The 0–0 Franck–Condon factor for ²⁸Si¹⁹F → ²⁸Si¹⁹F⁺

In the photoionization of ²⁸Si¹⁹F, each electronic state has a vibrational Hamiltonian H = −B d²/dρ² + V on ρ = r/rₑ > 0, where r is the bond length and z = 1 − 1/ρ. In cm⁻¹, for the reduced mass 11.315 u, without rotation or electron spin:

²⁸Si¹⁹F (²Π): rₑ = 1.612 Å, B = 0.5733, V = 324100z² − 337000z³ − 93000z⁴ − 244000z⁵ + 4300000z⁶, fitted to CCSD(T)/def2-TZVPP energies from 1.41 to 1.97 Å.
²⁸Si¹⁹F⁺ (¹Σ⁺): rₑ = 1.538 Å, B = 0.6298, V = 435200z² − 405000z³ − 230000z⁴ − 437000z⁵ + 8000000z⁶, fitted to CCSD(T)/def2-TZVPP energies from 1.35 to 1.85 Å.

Outside those ranges each V is only made to keep a single well. These rounded numbers define the problem. Use energy bounds to enclose q, the squared overlap in r of the two exact ground states. All claims are about this model, not about experiment.

Bounds, including any figure marked "at least", are rounded outwards (lower ones down, upper ones up), with Eckart's ε − L and α rounded up, and β − L down. Percentages, ratios and ⟨V⟩ (as ε less the kinetic energy) come from the printed numbers, but ε − L for several functions does not.

If a trial state has energy ε, and L ≤ E₀ and ε < β ≤ E₁, then Eckart's inequality limits its angle α from the ground state: sin²α ≤ (ε − L)/(β − L), in radians. A better L is Temple's, ε − σ²/(β − ε), where σ² is the energy variance. Kratzer's potential D(z − η)² supplies a first L, and β, through its levels D(1 − η)²(1 − g/n²), with g = D/B and n = v + ½ + √(g + ¼).

For ²⁸Si¹⁹F, V ≥ 243290(z − 0.00026)² − 0.07 (g = 424370) gives L = 372.9, and V ≥ 244000(z − 0.0007)² − 1 gives β = 1115.7. The state ρ^751.8 exp(−750ρ) has kinetic energy 0.5733·750²/1502.6 = 214.615 and ⟨V⟩ ≈ 215.400, so ε ≤ 430.015. Then sin²α ≤ 57.2/742.8, and α ≤ 0.282. Its energy variance is 202.9, so Temple's bound is L = 429.718, which gives sin²α ≤ 0.297/685.9 and α ≤ 0.0209. On a grid, uncertified, α = 0.0056.

For ²⁸Si¹⁹F⁺, V ≥ 343600(z − 0.00024)² − 0.1 (g = 545570) gives L = 464.5, and V ≥ 344000(z − 0.0006)² − 1 gives β = 1389. The state ρ^830.7 exp(−829ρ) has kinetic energy 0.6298·829²/1660.4 = 260.675 and ⟨V⟩ ≈ 261.721, so ε ≤ 522.396. Then sin²α ≤ 57.9/924.5, and α ≤ 0.253. Its energy variance is 217.7, so Temple's bound is L = 522.144, which gives sin²α ≤ 0.252/866.8 and α ≤ 0.0171. On a grid, uncertified, α = 0.0047.

In r the trial states decay as exp(−465.26055r) and exp(−539.01170r), and peak at 1.6159 and 1.5412 Å. With I(n, k) = Γ(n)/kⁿ their overlap is

I(1583.5, 1004.27225)/√(I(1504.6, 930.5211)·I(1662.4, 1078.0234)) ≈ 0.64151 ≈ cos 0.87433.

Angles between states obey the triangle inequality, so with Temple's bounds the exact states are 0.87433 ± 0.038 apart, and 0.374 ≤ q ≤ 0.450. The table's later rows mix in neighbouring powers of ρ, equally on both sides, and θ is the angle between the two trial states.

functions | L from | ε − L of ²⁸Si¹⁹F | α of ²⁸Si¹⁹F | ε − L of ²⁸Si¹⁹F⁺ | α of ²⁸Si¹⁹F⁺ | θ | q | width/0.412635 | time
1 | Kratzer | 57.2 | 0.282 | 57.9 | 0.253 | 0.8743 | [0.02, 0.89] | 211% | –
1 | Temple | 0.297 | 0.0209 | 0.252 | 0.0171 | 0.87433 | [0.374, 0.450] | 18% | 6 ms
3 | Temple | 0.297 | 0.0209 | 0.251 | 0.0171 | 0.87394 | [0.374, 0.450] | 18% | 10 ms
5 | Temple | 0.000146 | 0.000462 | 7.98×10⁻⁵ | 0.000304 | 0.8732328 | [0.4118, 0.4134] | 0.39% | 20 ms
7 | Temple | 2.03×10⁻⁶ | 5.45×10⁻⁵ | 1.54×10⁻⁶ | 4.22×10⁻⁵ | 0.87322881 | [0.41252, 0.41272] | 0.048% | 30 ms
9 | Temple | 6.29×10⁻⁸ | 9.58×10⁻⁶ | 1.80×10⁻⁸ | 4.56×10⁻⁶ | 0.87322859 | [0.412606, 0.412635] | 0.0070% | 40 ms

Three functions gain almost nothing over one. From 1 to 9 functions the sum of Temple's two gaps shrinks 6800000-fold, but that of the angles, which go as their square roots, only 2700-fold. In the last row ²⁸Si¹⁹F contributes 68% of the total. Harmonic states exp(−a(r − rₑ)²/2), with a₁ = 289.347 and a₂ = 351.423 Å⁻² and centres 0.074 Å apart, would give q = [2√(a₁a₂)/(a₁ + a₂)]·exp(−0.074²a₁a₂/(a₁ + a₂)) ≈ 0.41741, too high by at least 0.0047. In the Franck–Condon approximation, at least 58.7% of the transitions leave ²⁸Si¹⁹F⁺ vibrationally excited. The nine functions put the zero-point energies in [429.93550, 429.93551] and [522.32616, 522.32617], so it changes by an amount in [92.39065, 92.39067] cm⁻¹.

Gaps and ratios use the printed bounds unless stated. Intermediate decimals and uncertified values are each rounded from full precision.